H at 20 bohr from a hard wall, in an electric field of 0.0004, m = 2: a lower bound from the local energy, built term by term

An electron moves at distance r from a nucleus of charge 1 fixed at the origin. An electric field of 0.0004 is parallel to z. A hard wall confines it to z ≥ −20. E is the lowest level with angular momentum 2 about the z axis. In atomic units
  H = −∇²/2 + V, with V = z/2500 − 1/r.
A large variational calculation gives E ≈ −0.0556434 (computed). The task is to prove a lower bound without a basis set.

The configurations are |z| ≤ r with z ≥ −20. The lowest state is unique and has no nodes beyond those that its symmetry forces, so it is χ times a function of r and z, where χ = (x + iy)². As ∇²χ = 0, ∇²(χf) = χΔf, where Δf = ∇²f + 2∇χ·∇f/χ. Then
  |∇r|² = 1, |∇z|² = 1, ∇r·∇z = z/r, Δr = 6/r, Δz = 0.

The local energy of φ = χ exp(−S) is
  W = Hφ/φ = V + ΔS/2 − |∇S|²/2.
For any state ψ of this form, integration by parts gives ⟨ψ|H − W|ψ⟩ = ∫|∇ψ − ψ∇φ/φ|²/2 ≥ 0, so E ≥ inf W (Barta's inequality). Here S must be finite inside the region. It may have cusps, but no kink across a surface, which would add a delta function to W. W is concave in the coefficients of S, so optimizing them is a convex problem with one constraint for each configuration, and only a few constraints are active. Adding a multiple of f to S changes W at the rate Δf/2 − ∇S·∇f. It can raise the best bound by at most its coefficient times the sum of these rates, weighted by the active constraints' Lagrange multipliers. Limits are for ε → 0⁺. Where W diverges, the constraint is that its leading coefficient is not negative, and the rates are those of that coefficient. The rates use the printed coefficients. Multipliers and optimized values are only computed. The multipliers add up to 1, apart from those where W diverges, and negligible ones are left out. “Proved” means that W ≥ the bound, with its denominators cleared, was verified rigorously for all configurations by Bernstein subdivision. Proved bounds are rounded down, and the gaps and their percentages come from the bounds and E as printed.

Start with S = αr + βz + γ ln(20 + z), for which
  W = (3α − 1)/r − α²/2 + z/2500 − γ/(2(20 + z)²) − (β + γ/(20 + z))²/2 − αz(β + γ/(20 + z))/r.
With γ = −0.08, β = 0.021 and α = 0.334, E ≥ −0.0603 is proved, which leaves a gap of 0.0047 to the computed E.
At the optimum, the active constraints are:
  (1) r = 1/ε + 14, z = −14 (far away, at 90° to +z): W → −α²/2 − β²/2 − βγ/6 − γ²/72 − γ/72 − 7/1250, multiplier 0.6
  (2) r = 17, z = −17 (along −z): multiplier 0.21
  (3) r = 1.9, z = 1.9 (along +z): multiplier 0.19
Constraint (1) lies on r = 1/ε − z, where
  W → −α²/2 + z/2500 − γ/(2(20 + z)²) − (β + γ/(20 + z))²/2.

Each new term comes from a scan of simple ones, with constants sized from the variational wave function. Every candidate in turn is added, with all the coefficients roughly optimized, and one is picked by how much of the gap it closes, with a penalty for a long Δf. The other candidates shown are sampled afterwards, favouring those that gain, but leaving out any that beat it or nearly tie. Pairs of the candidates shown are tried too, though some may be skipped. A pair is kept only if it looks clearly better than those tried that include the term picked and have no tiny coefficient. The search also tries dropping a term that it added earlier, or changing any constant in it. These tries are reported only when they are adopted.

Round 1. About 40 candidates are tried for a term δf, including these:
  f = z³/(30 + r)³, Δf = 6z/(30 + r)³ − 36z³/(r(30 + r)⁴) + 12z³/(30 + r)⁵.
  f = z²/(30 + r)², Δf = 2/(30 + r)² − 20z²/(r(30 + r)³) + 6z²/(30 + r)⁴.
  f = ln(100 + r²), Δf = 14/(100 + r²) − 4r²/(100 + r²)².
  f = ln(30 + r − z), Δf = 6/(r(30 + r − z)) − 2/(30 + r − z)² + 2z/(r(30 + r − z)²).
  f = ln(50 + r²), Δf = 14/(50 + r²) − 4r²/(50 + r²)².
With all the coefficients optimized again:
  f | rates at (1), (2), (3) | weighted sum | best δ | bound
  z³/(30 + r)³ | 0, 0.0023, 0.0000039 | 0.00048 | 1.5 | −0.0596
  z²/(30 + r)² | 0, −0.0043, −0.00083 | −0.0011 | −3.4 | −0.0584
  ln(100 + r²) | 0, −0.016, 0.054 | 0.0069 | 0.043 | −0.0599
  ln(30 + r − z) | 0, −0.0083, 0.053 | 0.0083 | 0.82 | −0.0561
  ln(50 + r²) | 0, −0.018, 0.10 | 0.015 | 0.026 | −0.0599
Keep ln(30 + r − z), so that S = αr + βz + γ ln(20 + z) + δ ln(30 + r − z).
With δ = 0.8, γ = −0.03, β = 0.034 and α = 0.312, E ≥ −0.05616 is proved, which leaves a gap of 0.00052.
At the optimum, the active constraints are:
  (1) r = 8.2, z = 0.4 (at 87° to +z): multiplier 0.87
  (2) r = 24.6, z = −16.2 (at 131° to +z): multiplier 0.13

Round 2. About 40 candidates are tried for a term ηf, including these:
  f = ln(30 + r² − z²), Δf = 12/(30 + r² − z²) − 4r²/(30 + r² − z²)² + 4z²/(30 + r² − z²)².
  f = z²/(100 + r²), Δf = 2/(100 + r²) − 22z²/(100 + r²)² + 8r²z²/(100 + r²)³.
  f = rz, Δf = 8z/r. It makes ε²W → −η²/2 at r = 1/ε, z = 0, so η = 0.
  f = z/(300 + r²), Δf = 8r²z/(300 + r²)³ − 18z/(300 + r²)².
  f = r² − z², Δf = 12. It makes ε²W → −2η² at r = 1/ε, z = 0, so η = 0.
  f = ln(30 + r + z), Δf = 6/(r(30 + r + z)) − 2/(30 + r + z)² − 2z/(r(30 + r + z)²).
With all the coefficients optimized again:
  f | rates at (1), (2) | weighted sum | best η | bound
  ln(30 + r² − z²) | −0.0086, −0.013 | −0.0092 | −0.0018 | −0.05614
  z²/(100 + r²) | 0.0058, −0.0035 | 0.0046 | 0.032 | −0.05601
  z/(300 + r²) | −0.000083, 0.000039 | −0.000067 | −3.8 | −0.05597
  ln(30 + r + z) | −0.00059, −0.000062 | −0.00052 | −0.27 | −0.05603
Keep z/(300 + r²), so that S = αr + βz + γ ln(20 + z) + δ ln(30 + r − z) + ηz/(300 + r²).
With η = −3.8, δ = 0.6, γ = −0.066, β = 0.042 and α = 0.3175, E ≥ −0.05598 is proved, which leaves a gap of 0.00034.
At the optimum, the active constraints are:
  (1) r = 7.5, z = −0.7 (at 95° to +z): multiplier 0.65
  (2) r = 11.6, z = 4.1 (at 69° to +z): multiplier 0.23
  (3) r = 94.7, z = −14.3 (at 99° to +z): multiplier 0.07
  (4) r = 17, z = −17 (along −z): multiplier 0.05
Constraint (4) lies on r = −z, where
  W = (1 − 3α)/z + z/2500 − 3δ/(2z(15 − z)) − δ/(2(15 − z)²) − γ/(2(20 + z)²) − 9ηz/(300 + z²)² + 4ηz³/(300 + z²)³ − (α − β + δ/(15 − z) − γ/(20 + z) − η/(300 + z²) + 2ηz²/(300 + z²)²)²/2.

Round 3. About 35 candidates are tried for a term ζf, including these:
  f = z/(50 + r²), Δf = 8r²z/(50 + r²)³ − 18z/(50 + r²)².
  f = r², Δf = 14. It makes ε²W → −2ζ² at r = 1/ε, z = 0, so ζ = 0.
  f = ln(300 + r² − z²), Δf = 12/(300 + r² − z²) − 4r²/(300 + r² − z²)² + 4z²/(300 + r² − z²)².
  f = z/(100 + r²), Δf = 8r²z/(100 + r²)³ − 18z/(100 + r²)².
  f = ln(300 + r²), Δf = 14/(300 + r²) − 4r²/(300 + r²)².
  f = z²/r, Δf = 2/r − 8z²/r³.
One more from the sample is left out, because its weighted sum of rates is unreliable.
With all the coefficients optimized again:
  f | rates at (1), (2), (3), (4) | weighted sum | best ζ | bound
  z/(50 + r²) | 0.00030, −0.00050, −0.0000072, 0.00017 | 0.000088 | 0.38 | −0.05596
  ln(300 + r² − z²) | 0.0021, −0.0033, −0.0061, 0.02 | 0.0012 | 0.051 | −0.05593
  z/(100 + r²) | 0.000195, −0.000478, −0.00000707, 0.000282 | 0.000030 | 0.87 | −0.05595
  ln(300 + r²) | 0.0048, −0.0035, −0.0059, −0.0080 | 0.0015 | 0.081 | −0.05588
  z²/r | 0.13, −0.0084, 0.0099, −0.49 | 0.059 | 0.00022 | −0.05596
Keep ln(300 + r²), so that S = αr + βz + γ ln(20 + z) + δ ln(30 + r − z) + ηz/(300 + r²) + ζ ln(300 + r²).
With ζ = 0.08, η = −3, δ = 0.62, γ = −0.047, β = 0.039 and α = 0.3134, E ≥ −0.0559 is proved, which leaves a gap of 0.00026.
At the optimum, the active constraints are:
  (1) r = 10.9, z = 1.7 (at 81° to +z): multiplier 0.66
  (2) r = 4.8, z = −1.7 (at 111° to +z): multiplier 0.22
  (3) r = 42, z = −15 (at 111° to +z): multiplier 0.08
  (4) r = 17, z = −17 (along −z): multiplier 0.04

Round 4. Try other constants in the term z/(300 + r²), written as z/(k + r²):
  k = 50: −0.055998
  k = 100: −0.055978
  k = 1000: −0.055819
Keep k = 1000, so that S = αr + βz + γ ln(20 + z) + δ ln(30 + r − z) + ηz/(1000 + r²) + ζ ln(300 + r²).
With ζ = 0.08, η = −24, δ = 0.546, γ = −0.044, β = 0.0511 and α = 0.31524, E ≥ −0.055822 is proved, which leaves a gap of 0.00018.
At the optimum, the active constraints are:
  (1) r = 9.3, z = −0.0254 (at 90° to +z): multiplier 0.79
  (2) r = 15.6, z = 5.2 (at 71° to +z): multiplier 0.09
  (3) r = 16, z = −16 (along −z): multiplier 0.05
  (4) r = 2, z = −0.6 (at 107° to +z): multiplier 0.04
  (5) r = 220, z = −15 (at 94° to +z): multiplier 0.03

Round 5. About 35 candidates are tried for a term κf, including these:
  f = ln(300 + r² − z²).
  f = z/(50 + r²).
  f = ln(50 + z²), Δf = 2/(50 + z²) − 4z²/(50 + z²)².
  f = z³/(30 + r)³.
With all the coefficients optimized again:
  f | rates at (1), (2), (3), (4), (5) | weighted sum | best κ | bound
  ln(300 + r² − z²) | −0.0017, −0.0080, 0.02, 0.016, −0.0028 | −0.00051 | −0.028 | −0.055808
  z/(50 + r²) | −0.000088, −0.00014, 0.00029, 0.0032, −0.0000012 | 0.000060 | no gain (meaning under about 1% of what is left to gain)
  ln(50 + z²) | 0.020, −0.013, −0.034, 0.017, −0.00034 | 0.014 | 0.0068 | −0.055765
  z³/(30 + r)³ | −0.0000013, 0.000055, 0.0020, −0.000050, −0.0000044 | 0.00010 | 0.49 | −0.055787
Keep ln(50 + z²), so that S = αr + βz + γ ln(20 + z) + δ ln(30 + r − z) + ηz/(1000 + r²) + ζ ln(300 + r²) + κ ln(50 + z²).
With κ = 0.007, ζ = 0.09, η = −14, δ = 0.633, γ = −0.022, β = 0.04266 and α = 0.31246, E ≥ −0.05577 is proved, which leaves a gap of 0.00013.
At the optimum, the active constraints are:
  (1) r = 10.8, z = 3 (at 74° to +z): multiplier 0.52
  (2) r = 8.6, z = −2.9 (at 110° to +z): multiplier 0.34
  (3) r = 2.4, z = −1.3 (at 123° to +z): multiplier 0.05
  (4) r = 17, z = −17 (along −z): multiplier 0.05
  (5) r = 95.1, z = −15.8 (at 100° to +z): multiplier 0.04

Round 6. About 35 candidates are tried for a term νf, including these:
  f = r². It makes ε²W → −2ν² at r = 1/ε, z = 0, so ν = 0.
  f = z³/(3 + r)³, Δf = 6z/(3 + r)³ − 36z³/(r(3 + r)⁴) + 12z³/(3 + r)⁵.
  f = ln(100 + r²).
  f = z/(300 + r²).
  f = z³/(30 + r)³.
  f = z², Δf = 2. It makes ε²W → −2ν² at r = 1/ε, z = 1/ε, so ν = 0.
With all the coefficients optimized again:
  f | rates at (1), (2), (3), (4), (5) | weighted sum | best ν | bound
  z³/(3 + r)³ | 0.0022, −0.0032, −0.0053, 0.022, −0.000067 | 0.00089 | 0.0063 | −0.055764
  ln(100 + r²) | −0.0064, 0.0030, 0.050, −0.013, −0.0060 | −0.00070 | −0.0060 | −0.055762
  z/(300 + r²) | −0.000265, 0.000319, 0.000664, 0.000355, −0.00000749 | 0.000021 | 1.7 | −0.055755
  z³/(30 + r)³ | 0.000085, −0.000097, −0.000076, 0.0021, −0.000029 | 0.00011 | 0.52 | −0.055737
Keep z³/(30 + r)³, so that S = αr + βz + γ ln(20 + z) + δ ln(30 + r − z) + ηz/(1000 + r²) + ζ ln(300 + r²) + κ ln(50 + z²) + νz³/(30 + r)³.
With ν = 0.5, κ = 0.005, ζ = 0.08, η = −15, δ = 0.552, γ = −0.0508, β = 0.04328 and α = 0.31501, E ≥ −0.055741 is proved, which leaves a gap of 0.000098.

So far, S = 0.31501r + 0.04328z − 0.0508 ln(20 + z) + 0.552 ln(30 + r − z) − 15z/(1000 + r²) + 0.08 ln(300 + r²) + 0.005 ln(50 + z²) + 0.5z³/(30 + r)³
gives E ≥ −0.055741. The gap is 2.1% of the first one. Optimized, all the terms give −0.055737, and leaving out one that was added earlier would give:
  without ln(30 + r − z): −0.0581
  without z/(1000 + r²): −0.055836
  without ln(300 + r²): −0.05587
  without ln(50 + z²): −0.055787

The search went further. Those steps are left out, as each gained little or was not proved, but they did lead to a better bound. The best one proved is E ≥ −0.05573, which leaves a gap of 0.000087, and comes from
  S = 0.3141r + 0.04426z − 0.038 ln(20 + z) + 0.58 ln(30 + r − z) − 16z/(1000 + r²) + 0.085 ln(300 + r²) + 0.0006 ln(50 + z²) + 0.35z³/(30 + r)³ + 0.02z²/(100 + r²).